Delsarte–Yudin bounds for 18 particles on the sphere S² with the soft-core repulsion 1/(1 + (r/0.6)³)

N = 18 classical particles lie on the unit sphere in ℝ³, and r is the chord between two. The energy E sums 1/(1 + (r/0.6)³) over all 153 pairs, and E₀ is its minimum. Particles may coincide.

Bounds, including those on the energy's second difference in N, are rounded outwards (lower ones down, upper ones up). Gaps and the slack on the trial come from the printed bounds, and shares of the slack are rounded so that they add up.

Write 1/(1 + (r/0.6)³) as f(t), with t = x·y = 1 − r²/2. The zonal polynomials of S² are P₁ = t, P₂ = (3t² − 1)/2, P₃ = (5t³ − 3t)/2, P₄ = (35t⁴ − 30t² + 3)/8, P₅ = (63t⁵ − 70t³ + 15t)/8, … By the addition theorem, each structure factor S_k = 1 + (1/9) Σ_pairs P_k(t) is a sum of squares. For h = Σ c_k P_k,
E = 162 c₀ − 9 h(1) + Σ_pairs (f − h) + 9 Σ_(k≥1) c_k S_k,
so E₀ ≥ 162 c₀ − 9 h(1) if h ≤ f and c₁, c₂, … ≥ 0. Numerically f = 0.164 + 0.281 P₁ + 0.253 P₂ + 0.179 P₃ + 0.106 P₄ + 0.0521 P₅ + 0.0178 P₆ − 0.000683 P₇ − 0.00864 P₈ − 0.0106 P₉ + … The negative P₇ term rules out h = f.

Linear programs find h, and interval arithmetic proves h ≤ f. The dual optimum (uncertified) gives a particle w partners at each contact point t, and its first negative S_k shows the least degree worth trying next.
degree | t (w) with w ≥ 0.01 | f(t) | lower bound | next S_k ≤ −0.002 (k ≤ 30) | seconds
1 | −0.059 (17) | 0.065 | 10.02 | S₂ = −7.4 | 0.06
2 | −1 (4.2), 0.25 (12.8) | 0.026, 0.105 | 13.11 | S₃ = −7.5 | 0.07
3 | −0.611 (8.3), 0.468 (8.7) | 0.036, 0.164 | 15.55 | S₄ = −4.5 | 0.05
4 | −1 (1.8), −0.358 (8.4), 0.558 (6.8) | 0.026, 0.046, 0.206 | 16.558 | S₅ = −3.8 | 0.06
5 | −0.809 (4.3), −0.135 (7.1), 0.61 (5.6) | 0.03, 0.059, 0.239 | 17.010 | S₆ = −1.3 | 0.07
7 | −1 (0.75), −0.698 (4.5), −0.066 (6.5), 0.621 (5.3) | 0.026, 0.033, 0.065, 0.247 | 17.0781 | S₉ = −1.8 | 0.07
9 | −0.949 (1.3), −0.66 (4.1), −0.056 (6.3), 0.622 (5.3) | 0.027, 0.034, 0.066, 0.247 | 17.0819 | S₁₀ = −2.1 | 0.08
12 | −1 (0.36), −0.88 (1.3), −0.681 (3.2), −0.206 (3.5), 0.045 (3.5), 0.625 (5.2) | 0.026, 0.029, 0.034, 0.055, 0.076, 0.25 | 17.0938 | S₁₉ = −0.074 | 0.1
30 | −0.995 (0.41), …, −0.246 (0.94), −0.181 (2.7), 0.049 (3.3), 0.626 (5.2) | 0.026, …, 0.052, 0.056, 0.076, 0.25 | 17.0939 | – | 0.2

The best of 300 descents has, numerically, the point group D4d, 3 kinds of site (8 + 8 + 2) and the Delaunay coordinations 4 (×2), 5 (×8), 6 (×8), with t from −1 to 0.676. Its S_k start 0, 1.4×10⁻⁵, 0, 0.0090, 0.0023, 0.063, 3.5, 2.2, 0.55. Its verified energy gives 17.0939 ≤ E₀ ≤ 17.1432. Random positions average 25.094, so the correlation energy (the amount that the upper bound saves) is 7.951. Relative to the correlation energy, the gap is 90% at degree 1, 51% at 2, 20% at 3, 7.4% at 4, 1.7% at 5, 0.82% at 7, 0.77% at 9, 0.62% at 12 and 0.62% at 30.

A short certificate is exactly
h = 0.15399 + 0.2548 P₁ + 0.217 P₂ + 0.141 P₃ + 0.073 P₄ + 0.0285 P₅ + 0.0065 P₆,
with h ≤ f proved on 23 subintervals. It has h(1) = 0.87479 against f(1) = 1, so E₀ ≥ 17.0732. Its slack on the trial is 0.0700. From unrounded values, the S_k supply 14.6% of that, including S₄ (8.5%) and S₆ (5.3%). The table shares out the rest, assigning the trial's pairs to the nearest local minimum of f − h.
t | P₁, P₂, P₃, P₄, P₅, P₆ | f | h | pairs | share of slack
−1 | −1, 1, −1, 1, −1, 1 | 0.02629 | 0.02619 | 13 | 5.3%
−0.702 | −0.702, 0.239, 0.188, −0.411, 0.368, −0.132 | 0.03325 | 0.03322 | 24 | 3.3%
−0.064 | −0.064, −0.494, 0.095, 0.36, −0.118, −0.286 | 0.06506 | 0.06501 | 68 | 34.2%
0.622 | 0.622, 0.08, −0.331, −0.421, −0.206, 0.116 | 0.24733 | 0.24732 | 48 | 42.6%
1 | 1, 1, 1, 1, 1, 1 | 1.00000 | 0.87479 | 0 | 0%

The same h gives E₀ ≥ 0.076995N² − 0.437395N for every N.
N | lower | upper
16 | 12.712 | 12.820
17 | 14.8158 | 14.8991
18 | 17.0732 | 17.1432
19 | 19.484 | 19.597
20 | 22.050 | 22.163
With the best bounds for 18, this puts E₀(19) − 2E₀(18) + E₀(17) between 0.01 and 0.31.